Building the Kantorovich potential of four electrons on 7 sites of a simple cubic lattice

A finite lattice model has four electrons, at most one per site. The sites are A (2,0,0), B (0,1,0), C (1,1,0), D (2,1,0), E (0,2,0), F (2,0,1), G (2,1,1). The softened Coulomb pair energy 300/√(r² + 9) is rounded to w = 95, 90, 87, 83, 80, 77, 73, 71 at squared distances r² = 1, 2, 3, 4, 5, 6, 8, 9. The mean occupations are ρ = A 0.6, B 0.65, C 0.65, D 0.65, E 0.65, F 0.4, G 0.4. A plan is a mixture of configurations (lists of occupied sites) with these means, and V is the least mean repulsion of any plan. No quantum state with these occupations has less.

The pair energies are
   B  C  D  E  F  G
A 80 90 95 73 95 90
B    95 83 95 77 80
C       95 90 87 90
D          80 90 95
E             71 77
F                95

Given any potential u on the sites, call a configuration's repulsion minus its sum of u its net energy. If c is the lowest of the 35 net energies, averaging gives V ≥ c + Σ u_i ρ_i. Start from the Hartree potential Σ_{j≠i} w_ij ρ_j, rounded: u = A 294, B 288, C 307, D 299, E 275, F 306, G 314. The lowest is CEFG, with c = 510 − 307 − 275 − 306 − 314 = −692, so V ≥ −692 + 1184.25 = 492.25.

If every lowest configuration has at most k electrons in a set S, but ρ(S) > k, raising u on S by δ gains δ(ρ(S) − k), until a fuller configuration ties. Each step scans many sets for an S with a large gain. It lists the configurations that are lowest, then one that ties with them soonest and its present net energy.
1. S = ABCDE has ρ = 3.2 but gets 2 from CEFG. ACEG has 3 there, at 510 − 294 − 307 − 275 − 314 = −680, so δ = 12. Now u = (306, 300, 319, 311, 287, 306, 314), c = −716, V ≥ 506.65.
2. S = BDE has ρ = 1.95 but gets 1 from ACEG, CEFG. ABEG has 2 there, at 495 − 306 − 300 − 287 − 314 = −712, so δ = 4. Now u = (306, 304, 319, 315, 291, 306, 314), c = −720, V ≥ 510.45.
3. S = ABCDE has ρ = 3.2 but gets at most 3 from ABEG, ACEG, BDEF, BEFG, CEFG. ABDE has 4 there, at 506 − 306 − 304 − 315 − 291 = −710, so δ = 10. Now u = (316, 314, 329, 325, 301, 306, 314), c = −750, V ≥ 512.45.
4. S = BCDG has ρ = 2.35 but gets 2 from ABDE, ABEG, ACEG, BDEF. ABCG has 3 there, at 525 − 316 − 314 − 329 − 314 = −748, so δ = 2. Now u = (316, 316, 331, 327, 301, 306, 316), c = −754, V ≥ 513.15.
5. S = CD has ρ = 1.3 but gets at most 1 from ABCG, ABDE, ABEG, ACEG, BDEF. BCDF has 2 there, at 527 − 316 − 331 − 327 − 306 = −753, so δ = 1. Now u = (316, 316, 332, 328, 301, 306, 316), c = −755, V ≥ 513.45.
6. S = ADFG has ρ = 2.05 but gets 2 from ABCG, ABDE, ACEG, BCDF, BDEF. ABDG has 3 there, at 523 − 316 − 316 − 328 − 316 = −753, so δ = 2. Now u = (318, 316, 332, 330, 301, 308, 318), c = −759, V ≥ 513.55.

The lowest configurations can now be mixed into ρ, and such a plan attains the bound:
probability | configuration | repulsion | sum of u
0.35 | ACEG | 90 + 73 + 90 + 90 + 90 + 77 = 510 | 1269
0.3 | BCDF | 95 + 83 + 77 + 95 + 87 + 90 = 527 | 1286
0.2 | ABDE | 80 + 95 + 73 + 83 + 95 + 80 = 506 | 1265
0.1 | BDEF | 83 + 95 + 77 + 80 + 90 + 71 = 496 | 1255
0.05 | ABDG | 80 + 95 + 90 + 83 + 80 + 95 = 523 | 1282
Hence V = 0.35·510 + 0.3·527 + 0.2·506 + 0.1·496 + 0.05·523 = 513.55, which is 78.6 below the mean field, Σ_{i<j} w_ij ρ_i ρ_j ≈ 592.15. Relative to that 78.6, the gap was 27% initially, 8.8% after step 1, 1.4% after step 3 and 0.13% after step 5.

Other starting points would have given:
trial potential | u, rounded | lowest | V ≥ | gap
zero | 0, 0, 0, 0, 0, 0, 0 | ABEF | 491 | 29%
the Fermi–Amaldi potential, 3/4 of Σ_{j≠i} w_ij ρ_j | 220, 216, 230, 224, 206, 230, 236 | BEFG | 494.8 | 24%
the potential of ρ less the one unit of charge nearest the site (its own first) | 256, 255, 274, 265, 242, 249, 257 | ACEG | 510.4 | 4.0%